A Delsarte–Yudin test of the axes through a Reed–Solomon code of length 9 and dimension 2 over GF(9) as a ground state of 1/r⁴ on ℝP⁷¹

N = 81 undirected axes in ℝ⁷² act as classical particles. Two at an angle θ have the distance r = sin θ. The energy E sums 1/r⁴ over all 3240 pairs, and E₀ is its minimum. The candidate is the axes through the values of all polynomials of degree below 2 over GF(9) at 9 fixed points, with each symbol replaced by a vertex of a regular simplex in ℝ⁸ centred at 0 and the whole vector normalized.

Bounds are rounded outwards (lower ones down, upper ones up). Unlike other decimals, differences from a bound (also as percentages) use its printed value.

Words that differ in w places have the inner product 1 − (1/8)w. Any 2 symbols determine a word, so inclusion–exclusion counts its partners as 72 at w = 8, 8 at w = 9. For axes these inner products are squared.

With t = cos²θ, a pair has f(t) = 1/(1 − t)². The zonal polynomials of ℝP⁷¹ are P₁ = (72t − 1)/71, P₂ = (5624t² − 444t + 3)/5183, P₃ = (31616t³ − 5928t² + 228t − 1)/25915, … Decimals are calculated from unrounded values, and then rounded.
t | partners n | f | P₁ | P₂ | P₃
0 | 72 | 1 | −1/71 | 3/5183 | −1/25915
1/64 | 8 | 4096/3969 | 1/568 | −1313/2653696 | 2531/53073920
So E/N = ½ Σ n f = 159268/3969. The candidate's structure factors S_k = 1 + Σ n P_k are S₁ = 0, S₂ = 344223/331712, S₃ = 0.99760, so it's a 1-design. Any configuration's S_k are sums of squares, and for h = Σ c_k P_k,
2E/N = 81c₀ − h(1) + Σ n (f − h) + Σ_(k≥1) c_k S_k.
A bound needs h ≤ f and c₁, c₂, … ≥ 0.

Interpolating f at its own 0, 1/64, 1/64 gives Newton coefficients 1, 8128/3969, 782336/250047, and h = 1.02952536 + 2.2147969 P₁ + 2.88341772 P₂. It proves E₀/N ≥ 38.631, and misses the candidate by (c₂S₂)/2 ≈ 1.50.

With S₁ = 0 the 80 partners have the mean t = 1/640, so Jensen's inequality suggests a tangent nearby. At t = 1/500, f = 250000/249001 and f′ = 2.01204816, so the tangent is h = 1.02793305 + 1.98410305 P₁. The slack f − h = (250000/124251499)(t − 1/500)²(1499 − 1000t)/(1 − t)² is nonnegative on [0, 1). Hence E₀/N ≥ (81c₀ − h(1))/2 ≈ (81 × 1.02793305 − 750000/249001)/2, and
40.12527 ≤ E₀/N ≤ 40.12800.

These bounds differ by 0.00273, which is 0.26% of the 1.06 saved over random positions. Of the slack, 16.0% comes from t = 0 and 84.0% from t = 1/64.